Choosing N-representability conditions beyond P, Q and G: 6 electrons in 6 orbitals of the methaniminium ion with its C–N bond stretched to 2.15 Å

The methaniminium ion (CH₄N⁺, SMILES C=[NH2+]), with its C–N bond stretched from 1.26 to 2.15 Å. Bond lengths in Å: C–H4 1.09. We keep 6 electrons in 6 atom-centred combinations of RHF/cc-pVDZ orbitals, and freeze the other 10. They are 1 = sp(C→H4), 2 = s(H4), 3 = sp(C→N), 4 = sp(N→C), 5 = p(N), 6 = p(C).

H = Σ h_pq E_pq + ½ Σ (pq|rs)(E_pq E_rs − δ_qr E_ps), where E_pq = a_p†a_q + b_p†b_q, and a and b annihilate up and down electrons. Our bounds are for this finite model, defined by these rounded integrals, with h_pq = h_qp, (pq|rs) = (qp|rs) = (rs|pq) and all others zero. Repulsion integrals under 2 were replaced by their mean field. All energies are in millihartree.
h11 = −2761, h22 = −2111, h33 = −2684, h44 = −2714, h55 = −2486, h66 = −2498, h12 = −425, h13 = −140, h14 = 1, h23 = −19, h24 = −14, h34 = −96, h56 = −3
(11|11) = 831, (11|22) = 513, (11|33) = 575, (11|44) = 257, (11|55) = 222, (11|66) = 612, (22|22) = 815, (22|33) = 348, (22|44) = 195, (22|55) = 176, (22|66) = 377, (33|33) = 664, (33|44) = 345, (33|55) = 287, (33|66) = 549, (44|44) = 765, (44|55) = 631, (44|66) = 265, (55|55) = 666, (55|66) = 231, (66|66) = 608
(12|12) = 16, (13|13) = 52, (16|16) = 72, (23|23) = 9, (26|26) = 4, (34|34) = 9, (36|36) = 50, (45|45) = 41
(11|12) = 15, (11|13) = 7, (11|14) = 4, (11|23) = −3, (11|24) = −3, (11|34) = −20, (11|56) = −12, (22|12) = 31, (22|14) = 4, (22|23) = −39, (22|24) = −8, (22|34) = −8, (22|56) = −5, (33|12) = −13, (33|13) = 25, (33|23) = 24, (33|34) = −7, (33|56) = −5, (44|12) = −3, (44|13) = 15, (44|14) = −6, (44|23) = 13, (44|34) = −19, (44|56) = −4, (55|12) = −2, (55|13) = 11, (55|14) = −5, (55|23) = 10, (55|34) = −18, (55|56) = −6, (66|12) = −6, (66|13) = 4, (66|14) = 3, (66|23) = 12, (66|24) = −2, (66|34) = −13, (66|56) = −10
(12|23) = −5, (13|14) = −6, (13|23) = −2, (13|34) = 2, (15|16) = −3, (16|26) = 3, (16|36) = 26, (16|45) = 3, (26|36) = 3, (34|56) = 2, (35|36) = 3, (36|45) = 6

How cheaply can we bound the energy E of the lowest singlet to within 1.5? The variational 2-RDM (two-electron reduced density matrix) lower bound, or bootstrap, is a semidefinite program. Its unknowns are the one- and two-body moments (expectation values), and it minimizes ⟨H⟩ under conditions that the true state meets. The moments that it finds, the minimizer, need not be those of any state. They can be taken real, and averaged over spin rotations and the changes of orbitals' signs that leave H unchanged. We start with the sum rules ⟨N⟩ = 6, ⟨E_pq N⟩ = 6⟨E_pq⟩ and ⟨S²⟩ = 0, and with ⟨O†O⟩ ≥ 0 for every O that removes two electrons (the P condition), adds two (Q) or moves one (G). At each step we try further conditions, going on to larger ones, up to a limit, if none gains much. We shortlist them by their results, and from that list keep the cheapest that meets the target, or else the cheapest that gains at least nine tenths as much as the best.

For orbital 1, say, α1 = a1†a1, β1 = b1†b1, α1′ = 1 − α1, n1 = E11, q1 = n1 − 1, S1 is its spin, and s1 projects on single occupation. A configuration lists the number of electrons in each orbital. The upper bound comes from a trial state, here the lowest singlet eigenvector, at −10805.57. Its main configurations, with their weights rounded down, are 111111 23.6%, 110211 16.5%, 201111 11.9%, 200211 10.2%, 111120 9.1%, 201120 5.9%. Numbers are computed in floating point unless they are called proved. Proved bounds are rounded outwards. Unproved energies and gains can be off by 1 in their last digit, as we round them so that they add up. Working uses the printed numbers, an expectation value given without working uses the unrounded moments, and a 0 may be a small number rounded.

Step 1. P, Q and G give −10823.77, which leaves a gap of 18.20. We show a few of the moments, rounded, in units of 10⁻³. We mostly pick ones that differ a lot from the trial state's, or that a test below depends on.
moment | meaning | trial state | minimizer
S1·S2 | spin correlation of sp(C→H4) and s(H4) | −411 | −423
S1·S5 | spin correlation of sp(C→H4) and p(N) | −27 | −44
S1·S6 | spin correlation of sp(C→H4) and p(C) | 25 | 42
S2·S5 | spin correlation of s(H4) and p(N) | 26 | 41
S2·S6 | spin correlation of s(H4) and p(C) | −29 | −50
E31 | an electron from sp(C→H4) to sp(C→N) | 114 | 118
E61² | a pair from sp(C→H4) to p(C) | −13 | −27
Against the trial state, the minimizer changes the terms of H that move no electrons by −32.0. Among the others, it saves most on moving an electron from sp(C→H4) to sp(C→N) (−2.0), then a pair from sp(C→H4) to p(C) (−1.0), then two electrons from sp(C→H4) and sp(C→N) to p(C) (−0.7).

Erdahl's T1 condition is ⟨O†O + OO†⟩ ≥ 0 for any sum O of products of three annihilators. The three-body terms cancel. T2 is like T1, but for products of a creator followed by two annihilators. The negative eigenvalues of the whole T1 matrix, over spin orbitals, add up to −294 in those units, with most weight on products of the orbitals 126 (9%), 345 (8%), 346 (5%) and 355 (5%). Those of T2 add up to −1535, led by 6†56 (3%), 6†35 (3%), 6†34 (3%) and 5†46 (3%).

To find the numbered tests, we scan thousands of simple inequalities at the minimizer, and pick a few that it breaks, favouring short ones with a large estimated gain. For contrast, we sometimes add one that it meets.

(1) W = 8 S3·S4 + 3 S4·S6 vanishes unless sp(N→C) has an unpaired electron. If only orbital 3 has one too, W ≥ −6, and if only 6 has, W ≥ −9/4. If both have, W is 11/4 in the quartet and −25/4 or ¾ in the doublets. So W ≥ −(25/4) s4.
⟨(25/4) s4 + 8 S3·S4 + 3 S4·S6⟩ = (25/4)(613) + 8(−446) + 3(−75) ≈ 38, so it holds. The trial state gives 85.

(2) This tests the amplitude for moving an electron from s(H4) to sp(C→N) with the T2 operators u = b1†a1a2, v = b1†a1a3 and w = b5†a2a5, writing (u,v) for ⟨u†v + vu†⟩.
(u,u) = ⟨α1β1′α2 + α1′β1α2′⟩ = ⟨β1 − α1β1 + α1α2 − β1α2⟩ = 593 − 308 + 1 − 283 = 3
(v,v) = ⟨α1β1′α3 + α1′β1α3′⟩ = ⟨β1 − α1β1 + α1α3 − β1α3⟩ = 593 − 308 + 221 − 218 = 288
(w,w) = ⟨α2α5β5′ + α2′α5′β5⟩ = ⟨β5 + α2α5 − α2β5 − α5β5⟩ = 616 + 258 − 230 − 240 = 404
(u,v) = ⟨a3†a2α1 − a3†a2β1⟩ = −12 − 12 = −24
(u,w) = ⟨a1†b5†b1a5⟩ = 29
(v,w) = 0
For O = 13u + v − w, (O,O) = 169(3) + 288 + 404 + 26(−24) − 26(29) − 2(0) = −179, which is impossible. The trial state gives 358. Mixing in 179/537 ≈ 33% of the trial state would repair it, so alone it can close at most that much of the gap.

Braces limit O to some orbitals. Three sets in braces give the orbitals for each of O's three factors. Doublet or quartet limits O to that spin. We can ask that a few orbitals have a positive reduced density matrix, with only the electron numbers and spins that the other orbitals can complete. Its higher moments are new unknowns, shared with any other condition on those orbitals.
A condition's cost is its number of Lagrange multipliers: one for an equation or inequality, and r(r + 1)/2 for each spin block with r rows, which makes 2034 for P, Q and G. Its least eigenvalue is that of its matrix at the current minimizer, in the moments' units, with a row for each distinct product of operators. Its gain is the rise in the bound when we add it and solve again. A density matrix has a row for each allowed state. Higher moments are chosen to make the least eigenvalue as large as possible, even where kept conditions share them.
To search for good orbitals for a type of condition, we estimate the gains of many choices, solve with up to three of the most promising, and list the best. Other candidates may just take the orbitals of a numbered test. In all we solve with 12 conditions, and list 6.
condition | cost | least eigenvalue | gain
(2) alone | 1 | – | 0.14
(2) with any coefficients | 6 | −1.2 | 0.15
quartet T2 on {1,2,6} | 45 | −1.6 | 0.21
density matrix of {3,4,5} | 105 | −0.69 | 6.04
T1 on {1,2,3}{1,2,3}{2,3,4} | 163 | −5.8 | 1.81
density matrices of {3,4,5} and {3,4,6} | 210 | −1.0 | 6.50
We keep the density matrix of {3,4,5}, and the gap falls to 12.16.

Step 2.
moment | meaning | trial state | minimizer
S1·S2 | spin correlation of sp(C→H4) and s(H4) | −411 | −423
S1·S6 | spin correlation of sp(C→H4) and p(C) | 25 | 41
S2·S6 | spin correlation of s(H4) and p(C) | −29 | −47
E31 | an electron from sp(C→H4) to sp(C→N) | 114 | 124
E65 | an electron from p(N) to p(C) | 632 | 654

The negative eigenvalues of T1 add up to −289, led by 345 (9%), 126 (8%), 456 (5%) and 123 (5%). Those of T2 add up to −1419, led by 6†34 (3%), 6†56 (3%), 6†35 (2%) and 5†12 (2%).

(3) This tests the amplitude for moving an electron from s(H4) to sp(C→N) with the T2 operators u = b1†a1a2, v = b1†a1a3 and w = b6†a2a6.
(u,u) = ⟨α1β1′α2 + α1′β1α2′⟩ = ⟨β1 − α1β1 + α1α2 − β1α2⟩ = 594 − 309 + 1 − 283 = 3
(v,v) = ⟨α1β1′α3 + α1′β1α3′⟩ = ⟨β1 − α1β1 + α1α3 − β1α3⟩ = 594 − 309 + 217 − 215 = 287
(w,w) = ⟨α2α6β6′ + α2′α6′β6⟩ = ⟨β6 + α2α6 − α2β6 − α6β6⟩ = 383 + 139 − 170 − 10 = 342
(u,v) = ⟨a3†a2α1 − a3†a2β1⟩ = −15 − 11 = −26
(u,w) = ⟨a1†b6†b1a6⟩ = −27
(v,w) = 0
For O = 12u + v + w, (O,O) = 144(3) + 287 + 342 + 24(−26) + 24(−27) + 2(0) = −211, which is impossible. The trial state gives 324. So alone it can close at most 211/535 ≈ 39% of the gap.

T2′ extends T2 by letting each of its two squares add its own single annihilators, on any of the same orbitals, to O.
We solve with 14 conditions, and list 7.
condition | cost | least eigenvalue | gain
(3) alone | 1 | – | 0.23
(3) with any coefficients | 6 | −1.6 | 0.24
density matrix of {1,2} | 15 | 0.10 | 0.00
T2′ on {1,2} | 81 | 1.1 | 0.00
T1 on {5,6}{1,2,3}{1,2,3} | 192 | −7.5 | 1.58
density matrices of {1,2,3} and {4,5,6} | 210 | −0.94 | 3.79
T2′ on {2,3,4}†{5,6}{5,6} | 259 | −9.8 | 0.33
We keep the density matrices of {1,2,3} and {4,5,6}, and the gap falls to 8.37.

Step 3. The unit is now 10⁻⁴.
moment | meaning | trial state | minimizer
S1·S2 | spin correlation of sp(C→H4) and s(H4) | −4114 | −4207
S1·S6 | spin correlation of sp(C→H4) and p(C) | 246 | 376
S2·S6 | spin correlation of s(H4) and p(C) | −289 | −434
E31 | an electron from sp(C→H4) to sp(C→N) | 1141 | 1208
E61² | a pair from sp(C→H4) to p(C) | −129 | −284

The negative eigenvalues of T1 add up to −2198, led by 126 (11%), 345 (10%), 123 (6%) and 456 (5%). Those of T2 add up to −9506, led by 6†34 (4%), 5†12 (3%), 6†56 (3%) and 5†56 (2%).

(4) This tests the amplitude for moving an electron from s(H4) to sp(C→N) with the T2 operators u = b1†a1a2, v = b1†a1a3, w = b2†a2a4 and x = b6†a2a6.
(u,u) = ⟨α1β1′α2 + α1′β1α2′⟩ = ⟨β1 − α1β1 + α1α2 − β1α2⟩ = 29
(v,v) = ⟨α1β1′α3 + α1′β1α3′⟩ = ⟨β1 − α1β1 + α1α3 − β1α3⟩ = 2854
(w,w) = ⟨α2β2′α4 + α2′β2α4′⟩ = ⟨β2 − α2β2 + α2α4 − β2α4⟩ = 2921
(x,x) = ⟨α2α6β6′ + α2′α6′β6⟩ = ⟨β6 + α2α6 − α2β6 − α6β6⟩ = 3370
(u,v) = ⟨a3†a2α1 − a3†a2β1⟩ = −244
(u,w) = ⟨a4†b1†b2a1⟩ = −119
(u,x) = ⟨a1†b6†b1a6⟩ = −250
(v,w) = 0
(v,x) = 0
(w,x) = ⟨−a4†b6†b2a6⟩ = −180
For O = 15u + v + w + x, (O,O) = 225(29) + 2854 + 2921 + 3370 + 30(−244) + 30(−119) + 30(−250) + 2(0) + 2(0) + 2(−180) = −3080, which is impossible. The trial state gives 3599. So alone it can close at most 3080/6679 ≈ 46% of the gap.

(5) X = −q1 − q2 − q6, or 3 less the electrons in sp(C→H4), s(H4) and p(C), takes integer values, so X² ≥ X.
⟨X⟩ = ⟨−q1 − q2 − q6⟩ = −1892 − (−2040) − (−2434) = 2582
⟨X²⟩ = ⟨3 − s1 − s2 − s6 + 2 q1q2 + 2 q1q6 + 2 q2q6⟩ = 30000 − 5668 − 5749 − 7319 + 2(−4188) + 2(−709) + 2(585) = 2640
⟨½X(X − 1)⟩ = ½(2640) − ½(2582) = 29, so it holds. The trial state gives 104.

We solve with 35 conditions, and list 12. From a long list like this one we also drop some at random, but never the best of all.
condition | cost | least eigenvalue | gain
(4) alone | 1 | – | 0.27
(4) with any coefficients | 10 | −16 | 0.40
(5) for every choice of orbitals | 20 | – | 0.00
density matrix of {1,2,6} | 105 | −1.9 | 1.13
T1 on {1,2}{1,3}{5,6} | 126 | −68 | 1.58
T1 on {5,6}{1,2,3}{1,2,3} | 192 | −69 | 1.61
T2′ on {5,6}†{1}{1,2,3} | 220 | −40 | 0.31
density matrices of {1,2,4}, {1,2,5} and {1,2,6} | 315 | −2.8 | 1.30
T2′ on {5,6}†{1,4}{2,3,4} | 650 | −76 | 0.85
T1 on {1,2,3,4,6} | 875 | −54 | 3.04
quartet T2 on {1,3,4,5,6}†{1,3,5,6}{2,3,5,6} | 1275 | −55 | 2.10
T2 on {1,2,3,4,5,6}†{1,6}{2,3} | 1476 | −55 | 1.14
We keep T1 on {1,2,3,4,6}, and the gap falls to 5.33.

Step 4.
moment | meaning | trial state | minimizer
S1·S6 | spin correlation of sp(C→H4) and p(C) | 246 | 310
S2·S5 | spin correlation of s(H4) and p(N) | 258 | 335
S2·S6 | spin correlation of s(H4) and p(C) | −289 | −363
E31 | an electron from sp(C→H4) to sp(C→N) | 1141 | 1200
E65 | an electron from p(N) to p(C) | 6317 | 6463
Against the trial state, the minimizer changes the terms of H that move no electrons by −4.7. Among the others, it saves most on moving an electron from sp(C→H4) to sp(C→N) (−2.6), then an electron from p(N) to p(C) (−1.1).

The negative eigenvalues of T1 add up to −1292, led by 345 (10%), 126 (9%), 125 (7%) and 346 (6%). Those of T2 add up to −5456, led by 6†34 (4%), 5†56 (3%), 6†56 (3%) and 5†34 (3%).

The stability condition is ⟨[O†, [H, O]]⟩ ≥ 0 for every combination O of the E_pq, which keeps N and S and so can't lower the energy.
We solve with 18 conditions, and list 11.
condition | cost | least eigenvalue | gain
T2′ on {1,2} | 81 | 15 | 0.00
density matrices of {1,2,4}, {1,2,5} and {1,2,6} | 315 | −0.94 | 0.36
T2′ on {1,2,3,4}†{5,6}{5,6} | 416 | −30 | 0.09
quartet T2 on {1,5,6}†{1,3,5,6}{2,3,5,6} | 465 | −16 | 0.18
stability condition | 666 | – | 0.00
quartet T2 on {1,2,3,5,6} | 1275 | −32 | 0.54
quartet T2 on {1,3,4,5,6}†{1,3,5,6}{2,3,5,6} | 1275 | −34 | 0.82
density matrices of {1,2,3,6} and {1,3,4,5} | 1720 | −1.2 | 3.54
all of T1 | 2695 | −82 | 2.17
T2′ on {1,2,3,4,5,6}†{5,6}{2,4,5,6} | 4035 | −53 | 0.77
T2 on {1,2,3,4,5,6}†{3,5,6}{4,5,6} | 4236 | −57 | 0.57
We keep the density matrices of {1,2,3,6} and {1,3,4,5}, and the gap falls to 1.79.

Step 5.
moment | meaning | trial state | minimizer
s5 | p(N) singly occupied | 7448 | 7403
s6 | p(C) singly occupied | 7448 | 7400
E65 | an electron from p(N) to p(C) | 6317 | 6379
E63² | a pair from sp(C→N) to p(C) | −127 | −206
E53E63 | electrons from sp(C→N) to p(N) and from sp(C→N) to p(C) | −202 | −350

The negative eigenvalues of T1 add up to −1085, led by 346 (9%), 125 (8%), 126 (7%) and 566 (7%). Those of T2 add up to −3897, led by 6†34 (5%), 5†34 (5%), 3†56 (4%) and 6†12 (3%).

(6) This tests the amplitude for moving an electron from p(N) to p(C) with the T2 operators u = b3†a5a6, v = b5†a3a6, w = b6†a3a5 and x = b6†a3a6.
(u,u) = ⟨β3′α5α6 + β3α5′α6′⟩ = ⟨β3 − β3α5 − β3α6 + α5α6⟩ = 28
(v,v) = ⟨α3β5′α6 + α3′β5α6′⟩ = ⟨β5 − α3β5 + α3α6 − β5α6⟩ = 1086
(w,w) = ⟨α3α5β6′ + α3′α5′β6⟩ = ⟨β6 + α3α5 − α3β6 − α5β6⟩ = 1507
(x,x) = ⟨α3α6β6′ + α3′α6′β6⟩ = ⟨β6 + α3α6 − α3β6 − α6β6⟩ = 4101
(u,v) = ⟨−a5†b5†b3a3⟩ = 51
(u,w) = ⟨a6†b6†b3a3⟩ = −103
(u,x) = ⟨−a5†b6†b3a3⟩ = 175
(v,w) = ⟨−a6†b6†b5a5⟩ = −333
(v,x) = ⟨b6†b5 − b6†b5α3 − b6†b5α6⟩ = 1476
(w,x) = ⟨a6†a5α3 − a6†a5β6⟩ = 804
For O = 13u + 3v + 3w − 2x, (O,O) = 169(28) + 9(1086) + 9(1507) + 4(4101) + 78(51) + 78(−103) − 52(175) + 18(−333) − 12(1476) − 12(804) = −2037, which is impossible. The trial state gives 3711.

We solve with 11 conditions, and list 6.
condition | cost | least eigenvalue | gain
density matrix of {3,5,6} | 105 | −2.7 | 0.10
(6) for every choice of orbitals | 120 | – | 0.02
density matrix of {1,3,5,6} | 860 | −1.3 | 0.76
quartet T2 on {1,3,4,5,6} | 1275 | −42 | 0.24
all of T1 | 2695 | −70 | 0.70
T2′ on {3,4,5,6} | 2928 | −64 | 0.17
We keep the density matrix of {1,3,5,6}, and the gap falls to 1.03.

These five additions cost 3770, and meet the target. Leaving out each addition in turn would lose 0.00, 0.05, 0.27, 2.91 and 0.76. So T1 on {1,2,3,4,6}, the costliest that the target can spare, could now be dropped, which would save 875 and leave a gap of 1.30. For comparison, P, Q and G would leave 10.64 with all of T1 at a cost of 2695, or 3.61 with all of T2′ at a cost of 30201.

For the conditions that we kept, the Lagrange multipliers write H as a constant plus terms with nonnegative expectation values (a sum-of-squares certificate, too long to print). Rounding them and the trial state, checking in exact arithmetic and rounding the result outwards proves −10806.61 ≤ E ≤ −10805.56.
Evaluating the certificate in the trial state shows where the remaining gap is, rounded so as to add up: 0.06 in P, 0.07 in Q, 0.46 in G, 0.04 in the density matrices of {1,2,3} and {4,5,6}, 0.15 in T1 on {1,2,3,4,6}, 0.13 in the density matrices of {1,2,3,6} and {1,3,4,5} and 0.12 in the density matrix of {1,3,5,6}. The other condition has under 0.01.